He₂³⁺ at a bond length of 2.5, lowest πu state: finding a lower bound with a short, complete proof

An electron moves around two fixed nuclei on the z axis: A, of charge 2, at z = −1.25, and B, of charge 2, at z = 1.25. Its distances are a from A and b from B. E is the lowest level with angular momentum 1 about the z axis. In atomic units, without the constant Coulomb energy between A and B,
  H = −∇²/2 + V, with V = −2/a − 2/b.
A large variational calculation gives a computed E, which guides the searches but is not used in the proofs. The task is to prove a lower bound without a basis set, and to find an upper bound.

Use the prolate spheroidal coordinates λ = 2(a + b)/5 and μ = 2(a − b)/5, and let p = λ² − μ², so that λ ≥ 1, −1 ≤ μ ≤ 1 and V = −16λ/(5p). The lowest state is unique and has no nodes beyond those that its symmetry forces, so it is χ times a function of λ and μ that is even in μ, where χ = x + iy. As ∇²χ = 0, ∇²(χf) = χΔf, where Δf = ∇²f + 2∇χ·∇f/χ. Then
  |∇λ|² = 16(λ² − 1)/(25p), |∇μ|² = 16(1 − μ²)/(25p), ∇λ·∇μ = 0, Δλ = 64λ/(25p), Δμ = −64μ/(25p).

The local energy of φ = χ exp(−S) is
  W = Hφ/φ = V + ΔS/2 − |∇S|²/2.
For any state ψ of this form, integration by parts gives ⟨ψ|H − W|ψ⟩ = ∫|∇ψ − ψ∇φ/φ|²/2 ≥ 0, so E ≥ inf W (Barta's inequality). Here S must be finite inside the region. It may have cusps, but no kink across a surface, which would add a delta function to W. To be checked by hand, the proof must be short, so allow at most 15 terms in the numerator of W minus a constant, as one fraction in λ and μ. Limits are for ε → 0⁺. Proved bounds are rounded outwards, the window comes from the printed bounds, and its percentage is rounded up.

A beam search adds simple terms to S one at a time, within that limit, with constants sized from the variational calculation. At each step it keeps up to three forms of S, judged by their gap to the computed E and the length of the numerator, and in all it tries about 60. The steps below retrace the winning form, and show in hindsight that all but the last fall short of the final bound. Each new term is compared with others that are picked afterwards, from those that do clearly worse, or from the best few of those that are too long for the search.

Start with S = αλ, for which
  W = −8α²(λ² − 1)/(25p) + 16(2α − 5)λ/(25p).
A search over simple configurations finds a few that bound inf W from above.
  At λ = 1, μ = 1 − ε (at B), εW tends to C₁ = 16α/25 − 8/5, which must not be negative.
  At λ = 2, μ = 1 (on the axis, 1.3 from B), W is W₁ = −8α²/25 + 64α/75 − 32/15.
So inf W ≤ W₁ + C₁ = −8α²/25 + 112α/75 − 56/15 = −448/225 − 8(3α − 7)²/225. Whatever the coefficients, that is at most −1.99.

Some candidates for a term βf, with all the coefficients optimized (computed):
  f | terms in the numerator | best β | inf W
  μ⁴/λ² | 12 | −0.89 | −1.48
  ln(3 + λ² − μ²) | 16 | 1.8 | −1.47
  μ² | 5 | −0.45 | −1.31
  ln(3 + λ + μ) + ln(3 + λ − μ) | 16 | 9.1 | −1.57
The winning form has f = μ², for which Δf = 32(1 − 5μ²)/(25p), so that S = αλ + βμ² and
  W = 16β(1 − μ²)/(25p) − 8α²(λ² − 1)/(25p) + 16(2α − 5)λ/(25p) − 64βμ²/(25p) − 32β²μ²(1 − μ²)/(25p).
A search over simple configurations finds a few that bound inf W from above.
  At λ = 1.5, μ = 0.5 (1.3 from B), W is W₁ = −α²/5 − 3β²/25 + 24α/25 − 2β/25 − 12/5.
  At λ = 2, μ = 0.5 (1.9 from B), W is W₂ = −32α²/125 − 8β²/125 + 256α/375 − 16β/375 − 128/75.
So inf W ≤ W₁/2 + W₂/2 = −57α²/250 − 23β²/250 + 308α/375 − 23β/375 − 154/75, which is concave. Whatever the coefficients, that is at most −1.303.

Some candidates for a term γf, with all the coefficients optimized (computed):
  f | terms in the numerator | best γ | inf W
  μ⁴/λ² | 14 | 0.034 | −1.3077
  μ²/(0.5 + μ²) | 17 | −0.018 | −1.3071
  ln(λ) | 7 | −0.21 | −1.2944
  λ² | 7 | no gain (meaning under about 1% of what is left to gain)
  ln(2 + μ) + ln(2 − μ) | 11 | −0.63 | −1.3062
  λμ² | 9 | no gain
  ln(1 + λ + μ) + ln(1 + λ − μ) | 21 | −0.23 | −1.2954
Another candidate within the limit, ln(10 + λ²), does better at this step. But the winning form has f = ln(λ), for which Δf = 16(1/λ² + 3)/(25p), so that S = αλ + βμ² + γ ln(λ) and
  W = −8γ(λ² − 1)/(25λ²p) + 16β(1 − μ²)/(25p) + 32γ/(25p) + 16(2α − 5)λ/(25p) − 64βμ²/(25p) − 32β²μ²(1 − μ²)/(25p) − 8(γ/λ + α)²(λ² − 1)/(25p).
A search over simple configurations finds a few that bound inf W from above.
  At λ = 1.5, μ = 0.5 (1.3 from B), W is W₁ = −α²/5 − 4αγ/15 − 3β²/25 − 4γ²/45 + 24α/25 − 2β/25 + 124γ/225 − 12/5.
  At λ = 1, μ = 2/3 (between A and B, 0.42 from B), W is W₂ = −128β²/225 + 288α/125 − 176β/125 + 288γ/125 − 144/25.
  At λ = 2, μ = 0.5 (1.9 from B), W is W₃ = −32α²/125 − 32αγ/125 − 8β²/125 − 8γ²/125 + 256α/375 − 16β/375 + 104γ/375 − 128/75.
  At λ = 1, μ = 1/3 (between A and B, 0.83 from B), W is W₄ = −32β²/225 + 36α/25 + 8β/25 + 36γ/25 − 18/5.
So inf W ≤ W₁/4 + 3W₂/100 + 69W₃/100 + 3W₄/100 = −2833α²/12500 − 2281αγ/9375 − 3581β²/37500 − 1867γ²/28125 + 2573α/3125 − 513β/6250 + 12416γ/28125 − 2573/1250, which is concave. Whatever the coefficients, that is at most −1.2929.

Some candidates for a term δf, with all the coefficients optimized (computed):
  f | terms in the numerator | best δ | inf W
  λ² | 9 | no gain
  μ²/(0.5 + μ²) | 27 | −0.018 | −1.2912
  μ⁶ | 11 | 0.015 | −1.2921
  μ²/λ | 13 | no gain
  ln(2 + λ + μ) + ln(2 + λ − μ) | 27 | −0.24 | −1.2923
  1/λ² | 10 | −0.031 | −1.2915
The winning form has f = 1/λ², for which Δf = −32(3/λ⁴ + 1/λ²)/(25p), so that S = αλ + βμ² + γ ln(λ) + δ/λ².
The optimum has α ≈ 1.97, β ≈ −0.440, γ ≈ −0.304 and δ ≈ −0.0311. To leave room to round the coefficients, aim for E ≥ −1.292. No short proof of that is found, so settle for E ≥ −1.2928. The best bound proved along the way is E ≥ −1.292, with S = 197λ/100 − 7μ²/16 − 3 ln(λ)/10 − 3/(100λ²), but its proof is not short enough to check by hand.

Round the coefficients to fractions one at a time, optimizing the rest again. Repeat with larger denominators, and keep the shortest proof found. With S = 1.97λ − 0.4375μ² − 0.3 ln(λ) − 0.03/λ²,
  p(V + 1.2928) = 1.2928λ² − 3.2λ − 1.2928μ²
  pΔS/2 = 0.0576/λ⁴ − 0.0768/λ² − 0.288 + 2.5216λ + 1.4μ² − 0.28
  p|∇S|²/2 = 0.32(0.06/λ³ − 0.3/λ + 1.97)²(λ² − 1) + 0.245μ²(1 − μ²)
The variables separate, as p(W + 1.2928) = F + G with
  F = 0.0576/λ⁴ − 0.0768/λ² − 0.288 − 0.6784λ + 1.2928λ² − 0.32(0.06/λ³ − 0.3/λ + 1.97)²(λ² − 1)
  G = −0.28 − 0.1378μ² + 0.245μ⁴
Numerically, F is lowest near λ = 1.23, at 0.3004, and G near μ = 0.53, at −0.2994. As p > 0, it is enough to prove F ≥ 0.3 and G ≥ −0.3.
Clearing the denominators of F,
  N = 31250λ⁶(F − 0.3) = 36 + 1404λ² + 2364λ³ − 1140λ⁴ − 14184λ⁵ + 19534λ⁶ − 9380λ⁷ + 1591λ⁸
Put λ = 1 + v, with v ≥ 0. Then
  N = 225 − 1308v + 394v² + 7440v³ + 4020v⁴ − 4864v⁵ − 1578v⁶ + 3348v⁷ + 1591v⁸
Rounding each coefficient down gives N ≥ Q, where
  Q = 225 − 1310v + 394v² + 7440v³ + 4020v⁴ − 4870v⁵ − 1580v⁶ + 3340v⁷ + 1590v⁸
    Its terms come closest to cancelling near v = 0.23, so try simple squares, including some that are small there, and choose among them by linear programming:
    = 200v(1 + 2v + v²)(1 − 5v + 4v²)² + 20(1 − 4v)²(11 + 10v) + 5 + 50v + 74v² + 1440v³ + 820v⁴ + 1330v⁵ + 20v⁶ + 140v⁷ + 1590v⁸
Clearing the denominators of G,
  M = 5000(0.3 + G) = 100 − 689μ² + 1225μ⁴
Using the symmetry, take 0 ≤ μ ≤ 1. Then rounding each coefficient down gives M ≥ R, where
  R = 100 − 689μ² + 1220μ⁴
    Its terms come closest to cancelling near μ² = 0.29, so try simple squares, including some that are small there, and choose among them by linear programming:
    = 74(2 − 7μ²)²/3 + 4/3 + 5μ²/3 + 34μ⁴/3
In the final forms, every term is a product of squares and of factors that are nonnegative in the allowed ranges, so W ≥ −1.2928 everywhere, and E ≥ −1.2928.

For an upper bound, try ψ = χP exp(−S), with S = αλ and P a polynomial. With the parameters optimized (computed), a constant polynomial gives −1.27508.
For one more term in it, seven candidates are tried. The best, and a few of those that do clearly worse, would give:
  λ³: −1.27530
  λμ²: −1.28417
  μ⁴: −1.28280
  μ²: −1.28522
Keep μ².

Take S = 20λ/11 and P = 2 + μ². By the variational principle E ≤ ⟨WP² + |∇P|²/2⟩/⟨P²⟩, where ⟨X⟩ is the mean of X with weight |χ|² exp(−2S). Here
  W = V + ΔS/2 − |∇S|²/2 = 16(40 − 33λ − 40λ²)/(605p)
  P² = 4 + 4μ² + μ⁴
  |∇P|²/2 = 32(μ² − μ⁴)/(25p)
The volume element times |χ|² is proportional to (1 − μ²)(λ² − 1)(λ² − μ²), with μ from 0 to 1 and λ from 1 to ∞. Every integrand is then a polynomial times exp(−kλ), and the integrals Aₙ of λⁿ exp(−kλ) obey Aₙ = A₀ + nAₙ₋₁/k. This gives ⟨1/p⟩ ≈ 0.3891, ⟨λ/p⟩ ≈ 0.6261, ⟨λ²/p⟩ ≈ 1.078, ⟨μ²/p⟩ ≈ 0.07781, ⟨λμ²/p⟩ ≈ 0.1252, ⟨μ²⟩ ≈ 0.1822, ⟨λ²μ²/p⟩ ≈ 0.2156, ⟨μ⁴/p⟩ ≈ 0.03335, ⟨λμ⁴/p⟩ ≈ 0.05367, ⟨μ⁴⟩ ≈ 0.07386 and ⟨λ²μ⁴/p⟩ ≈ 0.09238.
With the exact means, ⟨P²⟩ ≈ 4.802713 and ⟨WP² + |∇P|²/2⟩ ≈ −6.172533, which proves E ≤ −1.28521.

Together, −1.2928 ≤ E ≤ −1.28521, a window of 0.00759. The continuum for this symmetry starts at 0, so the state is bound, and the window is at most 0.60% of its binding energy.